Order of two Bloch levels at Γ in a tetragonal lattice with space group P4₂2₁2

A particle in the infinite continuum has H = −∇² + V, with

V = 2 C₁ − 0.8 C₂ + 2.5 C₃ + C₄
C₁ = cos x cos y
C₂ = cos x cos z + cos y cos z
C₃ = sin x sin y cos z
C₄ = cos 2x sin z − cos 2y sin z

The coordinates are the phases bᵢ·r of the cell's reciprocal basis, so ∇² = ∂x² + ∂y² + 1.5∂z², with energies in units of ħ²b₁²/2m. Reciprocal vectors G = (h, j, l) have integer entries, and |G|² = h² + j² + 1.5l².

At Bloch vector k = (0, 0, 0), sector A is even under (x, y, z) → (y + π, −x + π, z + π), and odd under (−y, −x, −z). Sector B is odd under (−x, −y, z) and (−x + π, y + π, −z + π). Bound their lowest levels, E_A and E_B, and Δ = E_B − E_A.

Bounds are rounded outwards (lower ones down, upper ones up). Percentages, and bounds on Δ for this V, come from the printed numbers.

Term by term V ≥ −(2×1 + 0.8×2 + 2.5×1 + 1×2) = −8.1, and subdividing the cell proves V ≥ v = −2.65.

Sector A has symmetrized waves of kinetic energy 1, 2.5, 3.5, …, of which 13 are needed.

function | kinetic energy t | mean square
f₁ = cos x − cos y | 1 | 1
f₂ = cos x sin z + cos y sin z | 2.5 | 1/2
f₃ = cos 2x cos y − cos x cos 2y | 5 | 1/2
f₄ = cos 2x cos z − cos 2y cos z | 5.5 | 1/2
f₅ = sin 2x sin y cos z − sin x sin 2y cos z | 6.5 | 1/4
f₆ = cos 2x cos y sin z + cos x cos 2y sin z | 6.5 | 1/4
f₇ = cos 3x − cos 3y | 9 | 1
f₈ = cos 3x sin z + cos 3y sin z | 10.5 | 1/2
f₉ = cos 3x cos y cos z − cos x cos 3y cos z | 11.5 | 1/4
f₁₀ = cos 3x cos 2y − cos 2x cos 3y | 13 | 1/2
f₁₁ = sin 3x sin 2y cos z − sin 2x sin 3y cos z | 14.5 | 1/4
f₁₂ = cos 3x cos 2y sin z + cos 2x cos 3y sin z | 14.5 | 1/4
f₁₃ = cos 4x cos y sin z + cos x cos 4y sin z | 18.5 | 1/4

C₁f₁ = −(1/2) f₁ + (1/2) f₃
C₂f₁ = (1/2) f₄
C₃f₁ = (1/2) f₅
C₄f₁ = (1/2) f₂ − f₆ + (1/2) f₈
Vf₁ = −f₁ + 0.5 f₂ + f₃ − 0.4 f₄ + 1.25 f₅ − f₆ + 0.5 f₈
C₁f₃ = (1/4) f₁ − (1/4) f₃ + (1/4) f₇ + (1/4) f₁₀
C₂f₃ = (1/2) f₄ + (1/2) f₉
C₃f₃ = (1/4) f₅ + (1/4) f₁₁
C₄f₃ = (1/2) f₂ − (1/2) f₆ − (1/2) f₁₂ + (1/2) f₁₃
Vf₃ = 0.5 f₁ + 0.5 f₂ − 0.5 f₃ − 0.4 f₄ + 0.625 f₅ − 0.5 f₆ + 0.5 f₇ − 0.4 f₉ + 0.5 f₁₀ + 0.625 f₁₁ − 0.5 f₁₂ + 0.5 f₁₃

So f₁ has energy θ = 1 − 1 = 0, and squared couplings (after normalization) w₂ = 0.5²/2 = 0.125, w₃ = 1²/2 = 0.5, w₄ = 0.4²/2 = 0.08, w₅ = 1.25²/4 = 0.390625, w₆ = 1²/4 = 0.25 and w₈ = 0.5²/2 = 0.125. Orthogonal to f₁ and f₃, H ≥ t + v ≥ 2.5 − 2.65 = −0.15. So E = −0.523 is a lower bound if the Schur complement of H − E on f₁ and f₃ is nonnegative. Each other function lowers that by at most the product of its couplings over t + v − E, which leaves [[a, b], [b, c]], with
a = 0.523 − 0.125/0.373 − 0.08/3.373 − 0.640625/4.373 − 0.125/8.373 ≥ 0.0027
c = 2.5115 − 0.125/0.373 − 0.08/3.373 − (41/256)/4.373 − 0.25/6.873 − 0.04/9.373 − 0.125/10.873 − (41/256)/12.373 − 0.0625/16.373 ≥ 2.0471
|b| = |0.5 − 0.125/0.373 − 0.08/3.373 − 0.3203125/4.373| ≤ 0.068
As a > 0 and ac ≥ b², E_A ≥ −0.523. From above, f₁ + u f₃ has energy (u + 2.25 u²)/(1 + 0.5 u²), and u = −0.22 gives E_A ≤ −0.108.

Sector B starts at t = 1, 2, 2.5, …, of which 20 are needed.

function | t | mean square
g₁ = sin y | 1 | 1/2
g₂ = sin x cos y | 2 | 1/4
g₃ = sin x cos z | 2.5 | 1/4
g₄ = sin y sin z | 2.5 | 1/4
g₅ = cos x sin y cos z | 3.5 | 1/8
g₆ = sin 2x | 4 | 1/2
g₇ = cos 2x sin y | 5 | 1/4
g₈ = cos x sin 2y | 5 | 1/4
g₉ = sin 2y cos z | 5.5 | 1/4
g₁₀ = cos 2x sin y sin z | 6.5 | 1/8
g₁₁ = sin 2x cos y cos z | 6.5 | 1/8
g₁₂ = sin x cos 2y cos z | 6.5 | 1/8
g₁₃ = sin x sin 2z | 7 | 1/4
g₁₄ = sin y cos 2z | 7 | 1/4
g₁₅ = sin x cos y cos 2z | 8 | 1/8
g₁₆ = sin 2x cos 2z | 10 | 1/4
g₁₇ = sin 3y sin z | 10.5 | 1/4
g₁₈ = cos 2x sin y cos 2z | 11 | 1/8
g₁₉ = sin x cos 2y sin 2z | 11 | 1/8
g₂₀ = sin 3x sin 2z | 15 | 1/4

C₁g₁ = (1/2) g₈
C₂g₁ = g₅ + (1/2) g₉
C₃g₁ = (1/2) g₃ − (1/2) g₁₂
C₄g₁ = (1/2) g₄ + g₁₀ − (1/2) g₁₇
Vg₁ = 1.25 g₃ + 0.5 g₄ − 0.8 g₅ + g₈ − 0.4 g₉ + g₁₀ − 1.25 g₁₂ − 0.5 g₁₇
C₁g₃ = (1/2) g₁₁
C₂g₃ = (1/2) g₂ + (1/4) g₆ + (1/2) g₁₅ + (1/4) g₁₆
C₃g₃ = (1/4) g₁ − (1/4) g₇ + (1/4) g₁₄ − (1/4) g₁₈
C₄g₃ = −(1/4) g₁₃ − (1/2) g₁₉ + (1/4) g₂₀
Vg₃ = 0.625 g₁ − 0.4 g₂ − 0.2 g₆ − 0.625 g₇ + g₁₁ − 0.25 g₁₃ + 0.625 g₁₄ − 0.4 g₁₅ − 0.2 g₁₆ − 0.625 g₁₈ − 0.5 g₁₉ + 0.25 g₂₀

Here θ = 1, and w₃ = 1.25²/2 = 0.78125, w₄ = 0.5²/2 = 0.125, w₅ = 0.8²/4 = 0.16, w₈ = 1²/2 = 0.5, w₉ = 0.4²/2 = 0.08, w₁₀ = 1²/4 = 0.25, w₁₂ = 1.25²/4 = 0.390625 and w₁₇ = 0.5²/2 = 0.125. Keeping g₁ and g₃, with E = −0.73 below 2 − 2.65:
a = 1.73 − 0.125/0.58 − 0.16/1.58 − 0.5/3.08 − 0.08/3.58 − 0.640625/4.58 − 0.125/8.58 ≥ 1.074
c = 1.615 − 0.08/0.08 − 0.04/2.08 − 0.1953125/3.08 − 0.25/4.58 − 0.2265625/5.08 − 0.04/6.08 − 0.02/8.08 − (41/256)/9.08 − 0.03125/13.08 ≥ 0.404
b = 0.625
As a > 0 and ac ≥ b², E_B ≥ −0.73. From above, g₁ + u g₃ has energy (1 + 1.25 u + 1.25 u²)/(1 + 0.5 u²), and u = −0.65 gives E_B ≤ 0.60.

So far −0.622 ≤ Δ ≤ 1.123, which leaves the order open. Now let P project on a sector's n functions of least kinetic energy, listed above or not. Ritz's upper bound ignores the rest. Schur's lower bound keeps the couplings to them, but lowers V to −2.65 among them. Aronszajn's lowers W = V + 2.65 ≥ 0 to WP(PWP)⁻¹PW, and also bounds the second level, which Temple's inequality needs.

sector | n | Ritz (upper) | Schur | Aronszajn | Temple | (upper − best lower)/splitting | time
A | 1 | 0.00 | −0.62 | −0.51 | −16.41 | 102% | 3 ms
A | 3 | −0.03 | −0.40 | −0.34 | −0.62 | 62% | 3 ms
A | 8 | −0.224 | −0.250 | −0.249 | −0.293 | 5.0% | 4 ms
A | 19 | −0.2411 | −0.2441 | −0.2439 | −0.2531 | 0.56% | 4 ms
A | 42 | −0.24337 | −0.24351 | −0.24351 | −0.24424 | 0.028% | 7 ms
A | 94 | −0.24349045 | −0.24349093 | −0.24349093 | −0.24349595 | 9.6×10⁻⁵% | 16 ms
B | 1 | 1.00 | −0.81 | −0.66 | no bound | 333% | 3 ms
B | 4 | 0.52 | −0.04 | 0.07 | −20.61 | 90% | 4 ms
B | 9 | 0.40 | 0.16 | 0.19 | −0.89 | 42% | 5 ms
B | 20 | 0.280 | 0.247 | 0.249 | 0.005 | 6.2% | 5 ms
B | 47 | 0.2570 | 0.2542 | 0.2543 | 0.2192 | 0.54% | 10 ms
B | 104 | 0.254679 | 0.254644 | 0.254645 | 0.253819 | 0.0068% | 27 ms
B | 230 | 0.25464794 | 0.25464778 | 0.25464776 | 0.25464172 | 3.2×10⁻⁵% | 0.1 s

Hence 0.49813823 ≤ Δ ≤ 0.49813887, and A is lower. Among all the levels at this k (uncertified), E_A is band 2 and E_B is shared by bands 3 and 4.

First-order perturbation theory gives Δ = 1. Second order gives 0 − 0.125/1.5 − 0.5/4 − 0.08/4.5 − 0.640625/5.5 − 0.125/9.5 ≈ −0.356 for A, which is provably too low, by about 23% of |Δ|. For B it gives 1 − 0.90625/1.5 − 0.16/2.5 − 0.5/4 − 0.08/4.5 − 0.640625/5.5 − 0.125/9.5 ≈ 0.059, which is provably too low, by about 39% of |Δ|.

By Hellmann–Feynman, ⟨C⟩ is a level's slope in that term's amplitude. Every term has mean 0 in g₁. The means in the converged states are uncertified, and the last column is proved.

term | mean in f₁ | in state A | in state B | Δ without the term
C₁ | −1/2 | −0.57 | −0.09 | [−0.447, −0.446]
C₂ | 0 | 0.03 | 0.15 | [0.546, 0.547]
C₃ | 0 | −0.04 | −0.31 | [0.873, 0.874]
C₄ | 0 | −0.15 | −0.18 | [0.509, 0.510]

Removing C₁ reverses the order.